The terms of spin 1 of g¹⁴ with Coulomb repulsion in a trap: a test of Hund's first rule by pair counting

14 electrons occupy the 18 states of one l = 4 shell, without spin–orbit coupling. With n_λ the number of pairs of orbital angular momentum λ,
H = 100 n₀ + 37 n₁ + 25 n₂ − 2 n₃ − 5 n₄ − 21 n₅ − 14 n₆ − 21 n₇ + 26 n₈,
scaled and rounded from Coulomb repulsion between nodeless oscillator orbitals, less its monopole part. Bound E, the lowest of the 50 terms of spin 1, and compare it with the term that Hund's rules pick.

Bounds are rounded outwards (lower ones down, upper ones up), the certificate's collected terms down, and the distance to Hund's term up. Gaps and percentages come from the printed numbers.

Hund's term ⁵N occurs once and contains the determinant with m = 4, …, −4 up and m = 4, 3, 2, 1, 0 down. That has n₀ = 5/9, n₁ = 5, n₂ = 25/9, n₃ ≈ 12.17, n₄ = 5, n₅ ≈ 20.02, n₆ = 65/9, n₇ ≈ 28.81 and n₈ = 85/9, so, from the unrounded numbers, E(⁵N) ≈ −620.29. Likewise m = 4, 3, 2, 1, 0, −1, −2, −3 up and m = 4, 3, 2, 1, 0, −1 down is a ³R state with n₀ = 5/9, n₁ = 5, n₂ = 25/9, n₃ = 35/3, n₄ = 5, n₅ = 742/39, n₆ = 337/45, n₇ = 368/13 and n₈ = 503/45, so E ≤ −546.5.

Minimizing ⟨H⟩ over mean n_λ ≥ 0, under conditions that every state obeys, bounds E from below. Of the 91 pairs, spin 1 makes Y = n₁ + n₃ + n₅ + n₇ = S(S + 1)/2 + 3·14·12/8 = 64 triplets. So E ≥ −1722.0, at n₅ = 64 and n₆ = 27. The squares of the charge and spin multipoles of rank k ≤ 8 can't be negative: G_k = 14 + 2 Σ R_k n_λ ≥ 0 and G′_k = 42 + 2 (Σ_(λ odd) − 3 Σ_(λ even)) R_k n_λ ≥ 0, with the 6j symbol R_k = 9(−1)^λ{4 4 λ; 4 4 k}. The four holes form pairs too. In a channel of w = 2λ + 1 (singlet) or 3(2λ + 1) (triplet) states, reordering the operators counts h_λ = n_λ + w(1 − 2·14/18) ≥ 0 of them, so n₀ ≥ 5/9, n₁ ≥ 5, n₂ ≥ 25/9, n₃ ≥ 35/3, n₄ ≥ 5, n₅ ≥ 55/3, n₆ ≥ 65/9, n₇ ≥ 25 and n₈ ≥ 85/9. With v particles unpaired (the seniority), the quasi-spin Casimir gives n₀ = (14 − v)(6 − v)/36. The levels divide into 4 with v = 2 and 46 with v = 4, so n₀ ≤ 4/3.

Each step imposes the violated condition that raises the bound most. Only the closest runners-up are named, and bounds come from the unrounded minima.
1. G₂ = 14 + (1540 n₀ + 1309 n₁ + 883 n₂ + 334 n₃ − 230 n₄ − 665 n₅ − 791 n₆ − 392 n₇ + 784 n₈)/770 is −69.0 there. Imposing G₂ ≥ 0 gives E ≥ −942.1, at n₃ ≈ 28.26, n₄ = 27 and n₇ ≈ 35.74. In its place, n₈ ≥ 85/9 would give −1344.3, n₁ ≥ 5 would give −1432.0 and n₃ ≥ 35/3 would give −1500.4.
2. G₄ = 14 + (2002 n₀ + 1001 n₁ − 299 n₂ − 949 n₃ − 467 n₄ + 581 n₅ + 721 n₆ − 784 n₇ + 196 n₈)/1001 is −53.4 there. Imposing G₄ ≥ 0 gives E ≥ −687.2, at n₂ = 398/15, n₅ ≈ 32.06, n₆ = 7/15 and n₇ ≈ 31.94. In its place, n₅ ≥ 55/3 would give −811.1, n₁ ≥ 5 would give −874.7 and n₈ ≥ 85/9 would give −899.9.
3. Imposing n₀ ≥ 5/9 gives E ≥ −662.0, at n₀ = 5/9, n₂ = 230/9, n₅ ≈ 30.81, n₆ = 8/9 and n₇ ≈ 33.19. In its place, G₆ (which was −43) would give −666.2.
4. G₆ = 14 + (2860 n₀ − 143 n₁ − 1469 n₂ + 442 n₃ + 1030 n₄ − 1205 n₅ + 601 n₆ − 152 n₇ + 16 n₈)/1430 is −40.3 there. Imposing G₆ ≥ 0 gives E ≥ −642.6, at n₀ = 5/9, n₂ ≈ 10.59, n₃ ≈ 31.74, n₅ ≈ 23.46, n₆ = 539/34 and n₇ ≈ 8.80. In its place, n₁ ≥ 5 would give −645.0.
5. Imposing n₁ ≥ 5 gives E ≥ −634.7, at n₀ = 5/9, n₁ = 5, n₂ ≈ 10.59, n₃ ≈ 16.89, n₅ ≈ 15.13, n₆ = 539/34 and n₇ ≈ 26.98. In its place, G₇ (which was −21) would give −635.0.
6. Imposing n₈ ≥ 85/9 gives E ≥ −631.2, at n₀ = 5/9, n₁ = 5, n₂ ≈ 5.73, n₃ ≈ 7.17, n₅ ≈ 13.95, n₆ ≈ 11.27, n₇ ≈ 37.88 and n₈ = 85/9. In its place, G′₅ (which was −33) would give −631.7.
7. G₃ = 14 − (770 n₀ + 539 n₁ + 167 n₂ − 191 n₃ − 365 n₄ − 245 n₅ + 119 n₆ + 392 n₇ − 196 n₈)/385 is −21.4 there. Imposing G₃ ≥ 0 gives E ≥ −627.8, at n₀ = 5/9, n₁ = 5, n₂ ≈ 4.07, n₃ ≈ 6.47, n₄ ≈ 9.07, n₅ ≈ 20.52, n₆ ≈ 3.86, n₇ ≈ 32.02 and n₈ = 85/9. In its place, n₃ ≥ 35/3 would give −628.4.
8. Imposing n₃ ≥ 35/3 gives E ≥ −625.7, at n₀ = 5/9, n₁ = 5, n₂ ≈ 2.17, n₃ = 35/3, n₄ ≈ 6.54, n₅ ≈ 17.53, n₆ ≈ 8.28, n₇ ≈ 29.80 and n₈ = 85/9. In its place, G′₃ (which was −9.3) would give −626.1.
9. Imposing n₂ ≥ 25/9 gives E ≥ −613.8, at n₀ = 5/9, n₁ = 5, n₂ = 25/9, n₃ = 35/3, n₄ ≈ 5.24, n₅ ≈ 18.57, n₆ ≈ 8.98, n₇ ≈ 28.76 and n₈ = 85/9. In its place, n₅ ≥ 55/3 would give −625.2.
Now all 26 hold. For a certificate, subtract the conditions with rounded multipliers, collect terms, and give all 91 pairs the lowest coefficient:
H ≥ H − 9.0184 G₂ − 89.967 h₀ − 38.815 h₁ − 19.972 h₈ − 1.9325 G₃ − 7.5706 h₃ − 19.635 h₂ + 10.303 (Y − 64)
≥ −237.159 − 4.139 n₀ − 4.138 n₁ − 4.139 n₂ − 4.139 n₃ − 4.139 n₄ − 4.139 n₅ − 4.139 n₆ − 4.139 n₇ − 4.139 n₈
≥ −237.159 − 91·4.139 ≥ −613.9. The unrounded certificate, which isn't printed, proves the stronger −613.8.

The best S = 1 vector in 62 determinants, with n_λ ≈ 0.56, 5.00, 3.00, 11.92, 5.75, 19.22, 8.22, 27.86, 9.47, gives E ≤ −594.6. Its excess of 19.3 over −613.9 comes from the certificate's terms (multiplier times value in the unrounded state), led by 9.0184·0.916 for G₂ (43%), 19.635·0.223 for h₂ (23%), 1.9325·2.09 for G₃ (21%), 7.5706·0.250 for h₃ (10%) and 19.972·0.0240 for h₈ (2%). The other 1% is rounding and smaller terms. The linear program (7 ms) leaves a gap of 75% of 25.7, that vector's distance to ⁵N. For O cubic in the fermion operators, O†O + OO† ≥ 0 has no three-body part. These T1 and T2 conditions (0.1 s) raise the bound to −605.3 (gap 42%).
So 14.9 ≤ E − E(⁵N) ≤ 25.7, with the lower bound from the run with T1 and T2, whose own certificate isn't printed. The terms of spin 1 obey Hund's first rule, as is proved from step 9 on.

Lower and upper bounds on the lowest term of each spin, measured from ⁵N:
S | how many | linear program | + T1, T2 | at most
2 | 12 | −9.6 | −5.4 | 0.0
1 | 50 | 6.4 | 14.9 | 25.7
0 | 42 | 18.8 | 26.8 | 42.1
The ground state has S = 2, and a change of spin costs at least 14.9.